6 to 60 fermions held together by anharmonic springs

N identical fermions move in the three-dimensional continuum at zero total momentum, with H = Σpᵢ²/2m + Σv(rᵢⱼ) over all pairs and v(r) = r² + 0.1 r⁴. Units are ħ = m = 1. They have three spin states. Bound the bottom E of the spectrum when these hold 2 + 2 + 2, 4 + 3 + 3, 8 + 8 + 8 or 20 + 20 + 20 particles.

Bounds are rounded outwards (lower ones down, upper ones up), with each boson energy in the summary rounded up. Gaps come from the printed numbers.

Pairs. At zero total momentum H is the sum over pairs of ap² + v with a = 2/N (Hall–Post), so an even pair is above that operator's lowest even level, and an odd pair above its lowest odd one. Even pairs outnumber odd ones by at most Σ(column − row) over the Young diagram whose columns are the spin populations.
Stars. H is also half the sum, over each choice of a central particle, of the others moving independently around it in ap² + v with a = 1/(N − 1) (Lévy-Leblond). They must fill its levels by Pauli's rule. Let Fₙ be the sum of the lowest n states; labels such as 1p count the levels within a partial wave. A spin state with n particles then contributes [(N − n)Fₙ + nFₙ₋₁]/2.
Upper bounds come from determinants of oscillator orbitals, the lowest being exp(−r²/2s), filled in the order x, y, z, xx, xy, xz, yy, …. With Q quanta, their internal kinetic energy is (Q + (3/2)(N − 1))/2s, and their potential energy is a sum of Talmi integrals Iₖ, the means of v in the densities r²ᵏ exp(−r²/2s). As v is convex in r², any tangent α + λr² lies below it, and that solvable problem bounds E from the same side (envelope theory).

N = 2 + 2 + 2. At a = 1/3 the even and odd levels are at least 1.841 and 3.133. The diagram gives 3, so at least 6 of the 15 pairs are odd, and E ≥ 9 × 1.841 + 6 × 3.133 ≥ 35.36. At a = 1/5 the lowest states are at or above 1.409 (1s) and 2.388 (1p ×3), so E ≥ 6 F₂ + 3 F₁ = 6 × 3.797 + 3 × 1.409 ≥ 27.00. The determinant has Q = 3 and ⟨H⟩ = 5.25/s + (33/4)I₀ + (9/2)I₁ + (9/4)I₂. At s = 0.25, I₀, I₁, … ≈ 0.843750, 1.46875, 2.14375, so ⟨H⟩ ≈ 21.000 + 18.394 and E ≤ 39.40. The tangent at r = 1.05 has α ≈ −0.12155 and λ ≈ 1.2205, so E ≥ 15α + 10.5√(12λ) ≥ 38.36.

N = 4 + 3 + 3. At a = 1/5 the even and odd levels are at least 1.409 and 2.388. The diagram gives −3, so at least 24 of the 45 pairs are odd, and E ≥ 21 × 1.409 + 24 × 2.388 ≥ 86.9. At a = 1/9 the lowest states are at or above 1.038 (1s) and 1.754 (1p ×3), so E ≥ 3 F₄ + 9 F₃ + 3 F₂ = 3 × 6.300 + 9 × 4.546 + 3 × 2.792 ≥ 68.1. The determinant has Q = 7 and ⟨H⟩ = 10.25/s + 17I₀ + 21I₁ + 7I₂. At s = 0.198, I₀, I₁, … ≈ 0.6528, 1.127, 1.633, so ⟨H⟩ ≈ 51.8 + 46.2 and E ≤ 98.0. The tangent at r = 0.968 has α ≈ −0.08780 and λ ≈ 1.187, so E ≥ 45α + 20.5√(20λ) ≥ 95.9.

N = 8 + 8 + 8. At a = 1/12 the even and odd levels are at least 0.895 and 1.509. The diagram gives −60, so at least 168 of the 276 pairs are odd, and E ≥ 108 × 0.895 + 168 × 1.509 ≥ 350.1. At a = 1/23 the lowest states are at or above 0.641 (1s), 1.078 (1p ×3) and 1.522 (1d ×5), so E ≥ 24 F₈ + 12 F₇ = 24 × 9.963 + 12 × 8.441 ≥ 340.4. The determinant has Q = 33 and ⟨H⟩ = 33.75/s + (1035/16)I₀ + (507/4)I₁ + (69/8)I₂ + (207/4)I₃ + (387/16)I₄. At s = 0.13, I₀, I₁, … ≈ 0.41535, 0.70915, 1.0165, 1.3373, 1.6717, so ⟨H⟩ ≈ 259.6 + 235.2 and E ≤ 494.8. The tangent at r = 0.887 has α ≈ −0.061901 and λ ≈ 1.1574, so E ≥ 276α + 67.5√(48λ) ≥ 486.0.

N = 20 + 20 + 20. At a = 1/30 the even and odd levels are at least 0.5596 and 0.9402. The diagram gives −510, so at least 1140 of the 1770 pairs are odd, and E ≥ 630 × 0.5596 + 1140 × 0.9402 ≥ 1424. At a = 1/59 the lowest states are at or above 0.3967 (1s), 0.6651 (1p ×3), 0.9365 (1d ×5), 0.9411 (2s), 1.2109 (1f ×7) and 1.2184 (2p ×3), so E ≥ 60 F₂₀ + 30 F₁₉ = 60 × 20.1471 + 30 × 18.9287 ≥ 1776. The determinant has Q = 135 and ⟨H⟩ = 111.75/s + ⟨V⟩. At s = 0.0836, ⟨H⟩ ≈ 1336.72 + 1228.32 and E ≤ 2566. The tangent at r = 0.807 has α ≈ −0.04241 and λ ≈ 1.130, so E ≥ 1770α + 223.5√(120λ) ≥ 2527.

Summary. The first bound puts every pair in the even level. The gap is between the best lower bound and the upper one, relative to the trial state's kinetic energy.
N | no Pauli rule | parity | stars | envelope | upper bound | gap
2 + 2 + 2 | 27.61 | 35.36 | 27.00 | 38.36 | 39.40 | 5.0% (envelope)
4 + 3 + 3 | 63.4 | 86.9 | 68.1 | 95.9 | 98.0 | 4.1% (envelope)
8 + 8 + 8 | 247.0 | 350.1 | 340.4 | 486.0 | 494.8 | 3.4% (envelope)
20 + 20 + 20 | 990 | 1424 | 1776 | 2527 | 2566 | 2.9% (envelope)
Subtracting the energy of a Gaussian state of as many bosons proves that antisymmetry costs at least 38.36 − 27.65 = 10.71 for N = 6, 95.9 − 63.5 = 32.4 for N = 10, 486.0 − 247.2 = 238.8 for N = 24 and 2527 − 991 = 1536 for N = 60.